Model of an ion on sidebands of two modes with a Stark term and a cross-Kerr term: which of two sectors lies lower

A doublet (σz = ±1, σ₊ = σ₋† = |↑⟩⟨↓|) couples to untruncated oscillators a and b. In units of a's quantum,
H = a†a + b†b + σz + 0.1σz a†a + 0.1a†a b†b + 0.25(a²σ₊ + a†²σ₋) + (b†σ₊ + bσ₋).
E₁ is the lowest energy among the states that H connects to |0,0,↓⟩ (no quanta in a, none in b), and E₂ the same for |1,0,↓⟩. Enclose E₂ − E₁.

Bounds are rounded outwards (lower ones down, upper ones up), and pivots are rounded down. Gaps come from the printed numbers.

First sector. a²σ₊ annihilates |0,0,↓⟩, and b†σ₊ and a†²σ₋ alternately generate |0,0,↓⟩, |0,1,↑⟩, |2,1,↓⟩, |2,2,↑⟩, |4,2,↓⟩, …. In this chain d(n) = ⟨n|H|n⟩ and β(n) = ⟨n−1|H|n⟩², counting sites from 0.
|2j,j,↓⟩: d(2j) = 2j + j − 1 − 0.1(2j) + 0.1j(2j) = 0.2j² + 2.8j − 1, β(2j) = 0.0625(2j)(2j−1).
|2j,j+1,↑⟩: d(2j+1) = 2j + (j+1) + 1 + 0.1(2j) + 0.1(2j)(j+1) = 0.2j² + 3.4j + 2, β(2j+1) = j+1.
Thus d = −1, 2, 2, 5.6, 5.4, 9.6, 9.2, 14, … and β = 0, 1, 0.125, 2, 0.75, 3, 1.875, 4, ….

Second sector. a²σ₊ annihilates |1,0,↓⟩, and b†σ₊ and a†²σ₋ alternately generate |1,0,↓⟩, |1,1,↑⟩, |3,1,↓⟩, |3,2,↑⟩, |5,2,↓⟩, ….
|2j+1,j,↓⟩: d(2j) = (2j+1) + j − 1 − 0.1(2j+1) + 0.1j(2j+1) = 0.2j² + 2.9j − 0.1, β(2j) = 0.0625(2j+1)(2j).
|2j+1,j+1,↑⟩: d(2j+1) = (2j+1) + (j+1) + 1 + 0.1(2j+1) + 0.1(2j+1)(j+1) = 0.2j² + 3.5j + 3.2, β(2j+1) = j+1.
Thus d = −0.1, 3.2, 3, 6.9, 6.5, 11, 10.4, 15.5, … and β = 0, 1, 0.375, 2, 1.25, 3, 2.625, 4, ….

In the first sector, ψ = (50, −15, 2) has Σψ² = 2729 and Σdψ² = −2500 + 450 + 8 = −2042, and the links subtract 2(750√1 + 30√0.125) ≥ 1521.2, so ⟨H⟩ ≤ (−2042 − 1521.2)/2729 ≤ −1.305. For any weight q > 0, a link can lower the energy by at most qψ(n)² + (β/q)ψ(n−1)², by a completed square. So H ≥ diag R, with R(n) = d(n) − q(n) − β(n+1)/q(n+1) and q(0) = 0. In the second sector, q(2j) = 2j+1 and q(2j+1) = 3.2(j+1) give, for n ≥ 1,
R(2j) = 0.2j² + 2.9j − 0.1 − (2j+1) − 0.3125 = 0.2j² + 0.9j − 1.4125,
R(2j+1) = 0.2j² + 3.5j + 3.2 − 3.2(j+1) − 0.0625(2j+2) = 0.2j² + 0.175j − 0.125.
Beyond site 3, R(n) ≥ R(5) = 1.025 ≥ x = −0.39, so there the pivots of H − x, eliminated inwards by p(n) = d(n) − x − β(n+1)/p(n+1), are at least q(n). From q(4) = 5, rounding down:
p(3): 7.29 − 1.25/5 → 7.04
p(2): 3.39 − 2/7.04 → 3.105
p(1): 3.59 − 0.375/3.105 → 3.469
p(0): 0.29 − 1/3.469 → 0.001
All are positive, so E₂ ≥ −0.39 > −1.305 ≥ E₁.

Conversely, for E₂, ψ = (20, −6, 1) has Σψ² = 437 and Σdψ² = −40 + 115.2 + 3 = 78.2, and the links subtract 2(120√1 + 6√0.375) ≥ 247.34, so ⟨H⟩ ≤ (78.2 − 247.34)/437 ≤ −0.387. For E₁, q(2j) = 1.25(2j) and q(2j+1) = 3.2(j+1) give
R(2j) = 0.2j² + 2.8j − 1 − 1.25(2j) − 0.3125 = 0.2j² + 0.3j − 1.3125,
R(2j+1) = 0.2j² + 3.4j + 2 − 3.2(j+1) − 0.05(2j+1) = 0.2j² + 0.1j − 1.25.
Beyond site 3, R(n) ≥ R(5) = −0.25 ≥ x = −1.308, and from q(4) = 5:
p(3): 6.908 − 0.75/5 → 6.758
p(2): 3.308 − 2/6.758 → 3.012
p(1): 3.308 − 0.125/3.012 → 3.266
p(0): 0.308 − 1/3.266 → 0.001
Hence 0.915 ≤ E₂ − E₁ ≤ −0.387 + 1.308 = 0.921.

With more digits, and the two gaps' sum relative to the splitting of about 0.918:
last site kept | E₁ | E₂ | both gaps/splitting | decided | time
1 | [−1.3071, −1.3027] | [−0.3888, −0.3793] | 0.015 | yes | 5 ms
2 | [−1.30632, −1.30598] | [−0.38848, −0.38761] | 0.0013 | yes | 4 ms
3 | [−1.3062998, −1.3062922] | [−0.388386, −0.388356] | 4.1e-5 | yes | 4 ms
So 0.917906 ≤ E₂ − E₁ ≤ 0.917944 from the last row, against 0.9 without the coupling. The last row's upper states have ⟨a†a⟩ ≈ 0.00245, ⟨b†b⟩ ≈ 0.0869 and ⟨σz⟩ ≈ −0.829, against ⟨a†a⟩ ≈ 1.01, ⟨b†b⟩ ≈ 0.0797 and ⟨σz⟩ ≈ −0.847 (uncertified).

With the couplings scaled by λ:
λ | E₂ − E₁
0.25 | [0.901, 0.902]
0.5 | [0.906, 0.907]
0.75 | [0.912, 0.913]
1 | [0.917, 0.918]
1.25 | [0.920, 0.921]
1.5 | [0.917, 0.918]
2 | [0.895, 0.896]